Relaxation rate of a kinetically constrained spin chain

In equilibrium the sites of an infinite chain independently hold 0 or 1, with probabilities 2/5 and 3/5. Site i is redrawn at rate 1 in the surroundings ·11, at rate 2 in the surroundings ·00 and at rate 3 in the surroundings ·10 (the dot is site i), and is frozen otherwise. Bound the generator's gap Δ.

All bounds are rounded outwards (lower ones down, upper ones up). The percentage width comes from the printed bounds, as does the percentage after “at least”, which is rounded down.

Minus the generator is H = Σhᵢ, where hᵢ = g(1 − average over site i), and the rate g depends on the context, which is written with a dot for that site. A site with 11 on its right is always mobile, so that string can spread to free any site, and only constants are invariant.

On 2 free sites (in parentheses) between fixed ones, the nonzero blocks of H are
(00,01,10,11)00: [[12,−6,−6,0], [−4,13,0,−9], [−4,0,10,−6], [0,−6,−4,10]]/5, characteristic polynomial x(x − 2)(5x² − 35x + 56), eigenvalues 0, 2, (35 − √105)/10, (35 + √105)/10
(00,10)01: [[6,−6], [−4,4]]/5, eigenvalues 0, 2
(00,01,10,11)10: [[9,−9,0,0], [−6,9,0,−3], [0,0,9,−9], [0,−2,−6,8]]/5, characteristic polynomial x(x − 3)(5x² − 20x + 9), eigenvalues 0, (10 − √55)/5, 3, (10 + √55)/5
(00,01,10,11)11: [[3,−3,0,0], [−2,5,0,−3], [0,0,3,−3], [0,−2,−2,4]]/5, characteristic polynomial x(x − 1)(5x² − 10x + 3), eigenvalues 0, (5 − √10)/5, 1, (5 + √10)/5
(01,11)01: [[9,−9], [−6,6]]/5, eigenvalues 0, 3

On 3 free sites, the slowest blocks of H are
(000,001,010,011,100,101,110,111)10: [[15,−9,0,0,−6,0,0,0], [−6,9,0,−3,0,0,0,0], [0,0,18,−9,0,0,−9,0], [0,−2,−6,11,0,0,0,−3], [−4,0,0,0,13,−9,0,0], [0,0,0,0,−6,9,0,−3], [0,0,−6,0,0,0,15,−9], [0,0,0,−2,0,−2,−6,10]]/5, characteristic polynomial x(x − 2)(x − 3)(5x² − 20x + 9)(25x³ − 275x² + 855x − 549), eigenvalues 0, (10 − √55)/5, 0.863, 2, 3, …
(000,001,010,011,100,101,110,111)11: [[9,−3,0,0,−6,0,0,0], [−2,5,0,−3,0,0,0,0], [0,0,12,−3,0,0,−9,0], [0,−2,−2,7,0,0,0,−3], [−4,0,0,0,7,−3,0,0], [0,0,0,0,−2,5,0,−3], [0,0,−6,0,0,0,9,−3], [0,0,0,−2,0,−2,−2,6]]/5, characteristic polynomial x(x − 1)(5x² − 10x + 3)(25x⁴ − 225x³ + 695x² − 843x + 312), eigenvalues 0, (5 − √10)/5, 0.652, 1, (5 + √10)/5, …
(001,011,101,111)01: [[9,−9,0,0], [−6,9,0,−3], [0,0,9,−9], [0,−2,−6,8]]/5, characteristic polynomial x(x − 3)(5x² − 20x + 9), eigenvalues 0, (10 − √55)/5, 3, (10 + √55)/5

A short certificate, checked exactly, is M = 0.16{h₁,h₂} + 0.59{h₂,h₃} + 0.25{h₃,h₄} + 0.75{h₁,h₃} + 0.25{h₂,h₄} + {h₁,h₄} + ΣᵢΣ_P aᵢ(P) g(P) Pᵢ ≥ 0, where h = Σg(P) P, with one projector P for each context:
context | g | a₁, a₂, a₃, a₄ | g − Σa
·00 | 2 | 0.95, 0.4, 0.4, 0.06 | 0.19
·10 | 3 | 0.94, 0.4, 1.1, 0.37 | 0.19
·11 | 1 | 0.08, 0.39, 0.22, 0.12 | 0.19
The anticommutators have total weight 1 at each distance up to 3, as in H², and farther terms commute and have products ≥ 0. So the translates of M add up to at most H² − 0.19H, and Δ ≥ 0.19.

Upper bounds. A test function Σₓe^(ikx)uₓ gives Δ ≤ f/S, its Dirichlet form over its variance, per site. Below, [w] is 1 where the string w occurs and 0 elsewhere. For u = [101] at k = π, f sums probability × rate × |change|² over one direction of each move that contributes: 10(1→0)00 72/3125 × 4/5 × 1; 10(1→0)10 108/3125 × 6/5 × 1; 10(1→0)11 162/3125 × 2/5 × 1; 1(1→0)10 54/625 × 6/5 × 1; 1(1→0)11 81/625 × 2/5 × 1. S is the Fourier sum of the covariances at all distances, and both come from unrounded values. The best few distinct bounds from each length of string, with k the best multiple of π/2 or π/3 for each u:
u | mean | covariance at distance 0, 1, … | k | S | f | Δ ≤
[0] | 2/5 | 6/25 | 0 | 6/25 | 42/125 | 7/5
[00] | 4/25 | 84/625, 24/625 | 0 | 132/625 | 852/3125 | 71/55
[10] | 6/25 | 114/625, −36/625 | π | 186/625 | 1158/3125 | 193/155
[001] | 12/125 | 0.0868, −144/15625, −144/15625 | π/3 | 1356/15625 | 1812/15625 | 151/113
[101] | 18/125 | 0.123, −324/15625, 216/15625 | π | 3006/15625 | 738/3125 | 205/167
[0011] | 36/625 | 0.0543, −0.00332, −0.00332, −0.00332 | π/3 | 0.0609 | 0.0945 | 1.56
[00111] | 108/3125 | 0.0334, −0.00119, −0.00119, −0.00119, … | π/3 | 0.03695 | 0.07050 | 1.91
[111111] | 729/15625 | 0.0445, 0.0258, 0.0146, 0.00790, … | 0 | 0.152 | 0.355 | 2.34
Optimizing u on 2, 3, 7, 9 sites (2, 4, 64, 256 parameters, 0.3 s) gives Δ ≤ 1.226, 0.825, 0.7360, 0.7351.

Lower bounds. Let εₘ be the least nonzero level of m consecutive terms with the worst fixed boundary. Terms more than 2 apart commute, so their products are ≥ 0, and ‖h‖ ≤ 3. Squaring the block and adding its translates, as Knabe did, then gives Δ ≥ (mεₘ − 2² × 3)/(m − 2), which no length below makes positive. More flexibly, a semidefinite program makes Σᵢⱼhᵢhⱼ/(m − |i − j|) − γΣhᵢ/m + Y⊗1 − 1⊗Y ≥ 0 on the block, where Y acts on the excited states of m − 1 terms, within each class of strings that they connect. Over all translates Y cancels and only distant products are missing, so H² ≥ γH and Δ ≥ γ.
m | largest matrix | εₘ ≥ | that boundary | unknowns in Y | γ | seconds
3 | 8 | 0.3675 | …11 | 20 | 0.308 | 0.02
4 | 16 | 0.3675 | …11 | 96 | 0.479 | 0.03
5 | 32 | 0.3675 | …11 | 416 | 0.700 | 0.07
6 | 64 | 0.3675 | …11 | 1728 | 0.723 | 1
7 | 128 | 0.3675 | …11 | 7040 | 0.7325 | 55
8 | 256 | 0.3675 | …11 | – | not run | 0.1

What mattered at m = 6. Each version of that inequality is limited by a worst block state (uncertified), whose products at distance 0, 1, … add up to about the best γ, in units of its energy. With Y = 0 it has ≈0, ≈0, ≈0, ≈0, 50, 50% of its energy on successive terms, whereas Y forces equal shares.
version | % of its energy in the leading contexts | products by distance | γ
Y = 0 | ·11: 100 | 1.000, −0.759, ≈0, ≈0, ≈0, ≈0 | 0.241
no products beyond distance 2 | ·11: 71, ·10: 17, ·00: 12 | 1.456, −0.526, −0.437 | 0.493
full | ·11: 65, ·10: 18, ·00: 17 | 1.538, −0.426, −0.505, 0.064, 0.048, 0.004 | 0.723

So 0.7325 ≤ Δ ≤ 0.7351, a width of 0.35% of the upper bound. The level ε₈ ≤ 0.3676, with ≈0, ≈0, ≈0, ≈0, ≈0, ≈0, 50, 50% of its energy on successive terms, lies at least 49% below Δ: the ends put it inside the bulk gap.